Four spin-½ fermions in a box with a barrier, in one dimension

Four spin-½ fermions (ħ = m = 1) move in the continuum between hard walls at x = ±4, in the potential v(x) = 4χ[0.25, 0.75], where χ is 1 on its interval and 0 elsewhere. They have the Rydberg-dressed repulsion w(r) = 1/[1 + (r/2)⁶]. E is the lowest singlet, and E′ the lowest triplet.

Bounds, including those on one-particle levels, are rounded outwards (lower ones down, upper ones up). Tabulated gaps come from the printed numbers.

The lowest one-particle levels are:
orbital | free wavenumber | energy to first order in v | certified at least
1 | (1/8)π | 0.077 + 0.479 | 0.225
2 | (1/4)π | 0.308 + 0.078 | 0.375
3 | (3/8)π | 0.694 + 0.340 | 0.910
4 | (1/2)π | 1.234 + 0.250 | 1.479
5 | (5/8)π | 1.928 + 0.169 | 2.087
Dropping w gives E ≥ 2 × 0.225 + 2 × 0.375 = 1.200.

A preliminary trial state gives E ≤ 3.26. Bazley's inequality w ≥ P[P(w + c)⁻¹P]⁻¹P − c holds for any projection P and shift c > 0. If P keeps the orbital products with energy under the cutoff 3.26 + 6c, all others stay at or above 3.26, and a finite matrix gives the bound. Projected singly, the pairs in the orbitals (1,1,2,2), even or odd under exchange, would trade means for harmonic means:
pair | number | ⟨w⟩ | 1/⟨1/(w + 0.05)⟩ − 0.05
(1,1) even | 1 | 0.834 | 0.477
(1,2) odd | 3 | 0.141 − 0.054 ≈ 0.087 | 0.029
(1,2) even | 1 | 0.141 + 0.054 ≈ 0.195 | 0.040
(2,2) even | 1 | 0.874 | 0.413
First order is about 1.200 + 0.834 + 3 × 0.087 + 0.195 + 0.874 ≈ 3.364. The cutoff 3.56 keeps 17 singlets and gives 3.176. The best trial state's main configurations in the first eight orbitals have these uncertified weights.
orbitals | energy | in that matrix's lowest state | in the best trial state
(1,1,2,2) | 2 × 0.225 + 2 × 0.375 = 1.200 | 0.9108 | 0.9211
(1,2,2,3) | 0.225 + 2 × 0.375 + 0.910 = 1.885 | 0.0420 | 0.0507
(1,1,2,4) | 2 × 0.225 + 0.375 + 1.479 = 2.304 | 0.0092 | 0.0143
(2,2,3,3) | 2 × 0.375 + 2 × 0.910 = 2.570 | 0.0203 | 0.0061
(1,2,2,5) | 0.225 + 2 × 0.375 + 2.087 = 3.062 | 0.0056 | 0.0013
(1,1,2,3) | 2 × 0.225 + 0.375 + 0.910 = 1.735 | 0.0035 | 0.0012
(2,3,3,4) | 0.375 + 2 × 0.910 + 1.479 = 3.674 | left out | 0.0010
all others | – | 0.0086 | 0.0043

Rayleigh–Ritz gives upper bounds, and gaps are relative to w's effect, 2.06.
c | cutoff | states | lower | upper | gap | time
0.05 | 3.56 | 17 | 3.176 | 3.265 | 4.3% | 50 ms
0.3 | 5.06 | 47 | 3.241 | 3.258 | 0.83% | 60 ms
0.7 | 7.46 | 122 | 3.2500 | 3.2562 | 0.30% | 80 ms
1.5 | 12.26 | 411 | 3.25472 | 3.25519 | 0.023% | 0.20 s
3 | 21.26 | 1420 | 3.25502 | 3.25515 | 0.0063% | 1.8 s
So 3.25502 ≤ E ≤ 3.25515. Even without w, the enclosures of the orbital energies would leave a gap of 0.00010. The trial state has ⟨Σw⟩ ≈ 1.98 and largest natural occupations 1.993, 1.972, 0.027, 0.007.

The same method encloses the other states.
state | bound without w | main orbitals and weight | lower | upper | minus E
lowest triplet | 1.735 | (1,2,2,3), 87% | 3.79510 | 3.79543 | [0.53995, 0.54041]
lowest quintet | 2.989 | (1,2,3,4), 95% | 4.85036 | 4.85057 | [1.59521, 1.59555]
The ratio of the quintet's excitation energy to the triplet's lies in [2.9518, 2.9550].

Other repulsions give:
w | E | E′ − E
0.1/[1 + (r/2)⁶] | [1.41801, 1.41812] | [0.57267, 0.57294]
0.25/[1 + (r/2)⁶] | [1.73462, 1.73474] | [0.61802, 0.61841]
0.5/[1 + (r/2)⁶] | [2.25115, 2.25130] | [0.61051, 0.61116]
1.5/[1 + (r/2)⁶] | [4.22909, 4.22984] | [0.45836, 0.46051]